Free energy of the spin-½ Heisenberg ferromagnet on the medial bow-tie lattice with two types of bond at T = 4

The infinite medial bow-tie lattice has sites A to E in each cell (x,y). With a bare letter meaning cell 0, the bonds of type 1 are the translates of A–B, A–C, A–D(0,−1), A–E(0,−1), B–C(−1,0), B–D, C–E and D–E(−1,0); those of type 2 are the translates of B–C and D–E. Each site has Pauli matrices σ = (X, Y, Z), and H is the sum of −σᵢ·σⱼ over bonds of type 1 and −(1/4) σᵢ·σⱼ over bonds of type 2. Bound f = −T ln tr e^(−H/T) per site.

Bounds are rounded outwards (lower ones down, upper ones up). Gaps and their scale Δ come from the printed numbers, and Δ is rounded up.

Cover the lattice with copies of a tile of N sites. The product of their Gibbs states gives Nf ≤ −T ln tr e^(−H_tile/T) + ⟨cut bonds⟩ (Gibbs–Bogoliubov). For a lower bound, put bonds related by H's symmetries in one class, and divide each coupling in the tile by the share of its class that the tiles keep. H is then the mean of that tiling's symmetric images, and as f is concave in H, Nf is at least the scaled tile's free energy.

The tile 1 = C(−1,0), 2 = E(−1,0), 3 = A, 4 = B, 5 = D has these levels.
total spin 1/2: the characteristic polynomial has the factor E³ − 13E² + 35E + 17, and the levels are −1, −0.419, 3, 4.612, 8.806
total spin 3/2: the characteristic polynomial has the factor E³ − E² − 13E + 5, and the levels are −3.340, −1, 0.378, 3.962
total spin 5/2: −5
With them unrounded, the trace is 6e^(5/4) + 4e^(0.84) + 6e^(1/4) + 2e^(0.10) + 4e^(−0.09) + … ≈ 47.01, and the cut bonds average zero, so f ≤ −3.0802. It lacks a class of bond, and so gives no lower bound.

These are the bounds from the tiles found to keep the most squared coupling, with times that leave out that search.
N | bonds kept | f ≥ | f ≤ | time
5 | 5 of 10 | – | −3.0802 | <0.01 s
10 | 14 of 20 | −3.4509 | −3.1485 | 0.1 s

Now order the sites by y, then x, then letter. Give each a shield, a few earlier sites, and let h be its bonds to earlier sites. By strong subadditivity, f is at least the mean over sites of ⟨h⟩ − T[S(site and shield) − S(shield)]. Each term alone is at least −T ln λmax(R), where R is e^(−h/T) traced over the site.
A has the earlier neighbours E(0,−1), D(0,−1), and R has eigenvalues 2.000, 2.444 (×3). Its shield then grows by C(−1,0), E(−1,0), D(1,−1), E(1,−1).
B has the earlier neighbours A, C(−1,0), and R has eigenvalues 2.000, 2.444 (×3). Its shield then grows by E(−1,0), D(1,−1), E(1,−1), D(−1,0).
C has the earlier neighbours B, A, and R has eigenvalues 2.087, 2.203 (×3). Its shield then grows by D(1,−1), E(1,−1), E(−1,0), D(2,−1).
D has the earlier neighbours B, E(−1,0), and R has eigenvalues 2.000, 2.444 (×3). Its shield then grows by C, D(−1,0), D(1,−1), E(1,−1).
E has the earlier neighbours D, C, and R has eigenvalues 2.087, 2.203 (×3). Its shield then grows by D(1,−1), E(1,−1), D(−1,0), E(−1,0).
So −(4/5) ln(2.444 × 2.444 × 2.203 × 2.444 × 2.203) gives f ≥ −3.41. The Markov entropy decomposition instead minimizes that mean over density matrices that agree wherever their images under H's symmetries overlap, with shields grown to k sites. Its gap to the best tiling's f ≤ −3.1485 is given relative to Δ = 0.517, the most that the best lower bound lets f lie below −T ln 2.
k | unknown averages | f ≥ | gap/Δ | time
2 | 7 | −3.3675 | 42% | 0.3 s
3 | 29 | −3.3006 | 29% | 0.3 s
4 | 113 | −3.2918 | 28% | 0.5 s
5 | 437 | −3.2892 | 27% | 2 s
6 | 1619 | −3.2887 | 27% | 18 s

These are some uncertified averages in the density matrices that attain those bounds, with a dash where none of them holds the sites.
average | k = 2 | k = 3 | k = 6
⟨XX⟩ on A, B | 0.213 | 0.195 | 0.190
⟨XX⟩ on B, C(−1,0) | 0.218 | 0.198 | 0.184
⟨XX⟩ on B, D | 0.214 | 0.196 | 0.191
⟨XX⟩ on B, C | 0.144 | 0.105 | 0.098
⟨ZZ⟩ on A, C(−1,0) | 0.333 | 0.115 | 0.050
⟨ZZ⟩ on E(0,−1), C(−1,0) | – | 0.258 | 0.013
⟨ZZ⟩ on D(0,−1), C(−1,0) | – | 0.055 | 0.022
⟨ZZ⟩ on B, E(−1,0) | 0.333 | 0.143 | 0.086
⟨ZZ⟩ on A, E(−1,0) | – | 0.252 | 0.021

For comparison, the high-temperature series −T ln 2 − (39/16)T⁻¹ + (209/160)T⁻² + (9569/2560)T⁻³ is no bound. It is set beside the bounds on f here.
T | k = 4 ≥ | tiles ≤ | series
16 | −11.238 | −11.199 | −11.237
8 | −5.828 | −5.753 | −5.822
4 | −3.292 | −3.148 | −3.242
2 | −2.250 | −1.994 | −1.811
1 | −1.905 | −1.541 | 1.913